A pseudospin-9/2 Bose gas with collision energies 6, 0, 0, 1, 1: bounds for all particle numbers

N bosons share the 10 states of a pseudospin f = 9/2, such as the lowest Landau level of a sphere with 9 vortices. With n_F the number of pairs of total spin F = 1, 3, 5, 7, 9,
H = 6 n₁ + n₇ + n₉.
Bound the ground-state energy E_N for every N, and the energy per pair e = lim 2E_N/N².

Bounds are rounded outwards (lower ones down, upper ones up). Gaps and percentages come from the printed numbers, and pair fractions are rounded to sum to 1.

The energy per pair is linear in the fractions x_F of pairs with each F, and any condensate bounds it from above. In one Zeeman state the x_F are squared Clebsch–Gordan coefficients, and the energies are about 1 for |9/2⟩, 1 for |7/2⟩, 0.6769 for |5/2⟩, 0.5874 for |3/2⟩ and 1.464 for |1/2⟩. The lowest has x = (0, 100/429, 7/39, 504/2431, 84/221). Among all superpositions of two Zeeman states, the following have the two lowest interior minima. The state √p |9/2⟩ + √(1 − p) |−5/2⟩ has p² + (44/65) (1 − p)² + (34/143) p(1 − p), which is 461/1001 ≤ 0.4606 at p = 19/49. The state √p |9/2⟩ + √(1 − p) |−3/2⟩ has p² + (84/143) (1 − p)² + (82/143) p(1 − p), which is 10331/20735 ≤ 0.4983 at p = 43/145. Varying all 10 amplitudes gives e ≤ 0.4575, with x ≈ (0.0001, 0.1641, 0.3787, 0.1460, 0.3111).

For k = 1, …, 9, the rank-k multipole's square, N + 2 Σ R_k(F) n_F with the 6j symbol R_k(F) = 10{9/2 9/2 F; 9/2 9/2 k}, isn't negative. So G_k = Σ R_k(F) x_F ≥ −1/(N − 1), which tends to 0. Minimizing over the x_F under such conditions bounds e from below. Start from e ≥ 0 at x₃ = 1, and each time impose the violated one that gains most. Bounds come from the unrounded minima.
1. G₁ = (−95 x₁ − 75 x₃ − 39 x₅ + 13 x₇ + 81 x₉)/99 is −25/33 there. Imposing G₁ ≥ 0 gives e ≥ 0.3250, at x₅ = 27/40 and x₉ = 13/40. In its place, G₄ (which was −0.40) would give 0.0713, G₆ (which was −0.19) would give no gain and G₇ (which was −0.26) would give no gain.
2. G₅ = (−338 x₁ + 387 x₃ − 339 x₅ + 376 x₇ + 36 x₉)/858 is −0.253 there. Imposing G₅ ≥ 0 gives e ≥ 0.4026, at x₃ ≈ 0.2589, x₅ ≈ 0.3384 and x₉ ≈ 0.4027. In its place, G₂ (which was −0.017) would give 0.3307.
3. G₄ = (1534 x₁ − 1041 x₃ − 51 x₅ + 664 x₇ + 324 x₉)/2574 is −0.0607 there. Imposing G₄ ≥ 0 gives e ≥ 0.4537, at x₃ ≈ 0.168, x₅ ≈ 0.379, x₇ ≈ 0.138 and x₉ ≈ 0.315. In its place, G₆ (which was −0.0030) would give 0.4052.
All 9 now hold. As Σ x_F = 1,
6 x₁ + x₇ + x₉ = 1622/3575 + (33/65) G₁ + (3/5) G₅ + (21/25) G₄ + (75/13) x₁,
so for every N, (1622/3575) N(N − 1) − (633/325) N ≤ 2E_N ≤ 0.4575 N(N − 1).

Unrounded, the best condensate has, for k ≤ 8, G₁ ≈ 7.2×10⁻⁵, G₂ ≈ 0.047, G₃ ≈ 0.24, G₄ ≈ 0.0030, G₅ ≈ 0.0014, G₆ ≈ 0.061, G₇ ≈ 0.14, G₈ ≈ 0.17. With its energy rounded up to 0.4575, the excess of 0.0038 over 0.4537 comes from the certificate's terms (multiplier times value in the unrounded state), led by (21/25)·0.00296 for G₄ (65%), (3/5)·0.00138 for G₅ (22%) and (75/13)·6.81×10⁻⁵ for x₁ (10%). The other 3% is rounding and smaller terms.

Any q of the bosons have at least the q-particle ground energy, so that energy per pair also bounds e. It can be taken for the plain H, or after subtracting the best multiples of the G_k.
q | levels | e ≥, plain | e ≥, with G_k | gap | time
2 | 5 | 0.0000 | 0.4537 | 0.78% | <1 ms
3 | 15 | 0.0000 | 0.4537 | 0.78% | 90 ms
4 | 43 | 0.1865 | 0.4537 | 0.78% | 0.2 s
6 | 227 | 0.2681 | 0.4537 | 0.78% | 0.3 s
8 | 910 | 0.3287 | 0.4537 | 0.78% | 2 s
Gaps are shares of 52/55 − 0.4575, the gain over the mean pair energy. So 0.4537 ≤ e ≤ 0.4575. With the energy capped at that upper bound, the linear program proves that the optimal condensate has x₁ ≤ 0.001 and a spin per boson, √(24.75 G₁), of at most 0.44.

At finite N, the bounds on E_N are:
N | ≥ (same certificate) | ≥ (linear program at this N) | ≤ (diagonalization) | ≤ (condensate)
5 | −0.4 | 1.4 | 2.5 | 4.6
6 | 0.9 | 2.9 | 4.1 | 6.9
8 | 4.9 | 7.1 | 9.3 | 12.9
9 | 7.5 | 9.9 | 12.3 | 16.5
12 | 18.2 | 20.4 | 24.4 | 30.2